8 repelling beads joined by 7 springs into a star with arms of 1, 1, 1 and 4 springs

Classical beads a to h move in three dimensions. Each of the springs ab, bc, bd, be, ef, fg, gh has the energy r²/2, and each of the 28 pairs of beads adds 1/r, r being their distance. Springs can cross. Enclose the lowest energy E₀.

Bounds are rounded outwards (lower ones down, upper ones up), the best c down, and energies in other dimensions up. Gaps come from the printed bounds.

For any w > 0, 1/r ≥ m(w) − wr²/2 with m = (3/2)w^(1/3), and equality at w = 1/r³. Giving each pair a weight w leaves Σ m(w) plus a quadratic form in the positions, with the matrix Ω = L − L(w), where L is the springs' graph Laplacian and L(w) that of the weights. So Ω ⪰ 0 proves E₀ ≥ Σ m(w).

Equal weights. The degrees are 1, 4, 1, 1, 2, 2, 2, 1, and det(λ − L) = λ(λ − 1)³(λ⁴ − 11λ³ + 39λ² − 47λ + 8). Its lowest nonzero root, 0.2023, must cover the eigenvalue 8w of L(w), so w = 0.02528 (rounded down) and E₀ ≥ 12.32.

Paths. There are 7, 9, 5, 4, 3 pairs at graph distances D = 1, 2, 3, 4, 5. Try w = c/D³. By Cauchy–Schwarz a pair's r² is at most D times the sum of r² along a shortest path, so it loads each spring there by c/D², shared equally among such paths. The loads, divided by c, are
be: 1 + 4/4 + 4/9 + 4/16 + 3/25 = 2.8144
ef: 1 + 2/4 + 5/9 + 4/16 + 3/25 = 2.4256
fg: 1 + 2/4 + 2/9 + 4/16 + 3/25 = 2.0922
ab bc bd: 1 + 3/4 + 1/9 + 1/16 + 1/25 = 1.9636
gh: 1 + 1/4 + 1/9 + 1/16 + 3/25 = 1.5436
Loads up to 1 keep Ω ⪰ 0, so c ≈ 0.3553. The unrounded c gives m ≈ 1.0624, 0.5312, 0.3541, 0.2656, 0.2125 and E₀ ≥ 15.68. Testing Ω directly allows c = 0.4494, for 16.96.

Free weights. E is convex in the Gram matrix of the beads, so its minimum in 7 dimensions is easy to find, and its unrounded distances give the best w, here rounded down.
pairs | D | r | w | m
ab bc bd | 1 | 1.268 | 0.49 | 1.1826
be | 1 | 1.524 | 0.282 | 0.9837
ef | 1 | 1.372 | 0.387 | 1.0931
fg | 1 | 1.285 | 0.471 | 1.1671
gh | 1 | 1.135 | 0.684 | 1.3216
ac ad cd | 2 | 1.955 | 0.133 | 0.7657
ae ce de | 2 | 2.386 | 0.0736 | 0.6286
bf | 2 | 2.896 | 0.0411 | 0.5177
eg | 2 | 2.657 | 0.0533 | 0.5645
fh | 2 | 2.419 | 0.0706 | 0.6200
af cf df | 3 | 3.653 | 0.0205 | 0.4105
bg | 3 | 4.181 | 0.0136 | 0.3580
eh | 3 | 3.791 | 0.0183 | 0.3953
ag cg dg | 4 | 4.891 | 0.00854 | 0.3066
bh | 4 | 5.316 | 0.00665 | 0.2821
ah ch dh | 5 | 6.000 | 0.00462 | 0.2498
Ω has the diagonal 0.137, 2.187, 0.137, 0.137, 1.039, 0.969, 0.752, 0.207, and exact elimination finds only the positive pivots 0.137, 0.284, 0.007, 0.005, 0.227, 0.150, 0.008. So E₀ ≥ 17.934. Weights of 14 digits (<0.01 s) give 17.946765, and with the best of 150 descents in 3D,
17.946765 ≤ E₀ ≤ 17.946766.

Relative to the upper bound, the gap is 31% with equal weights, 13% with paths, 5.5% with the best c and under 0.0001% with free weights. The relaxed optimum spans 3 dimensions (numerically), with Σx² = 38.9, 1.91, 1.91 along its principal axes. The best energies found in 1D (19.6925) and in 2D (18.0965) obey the same bound.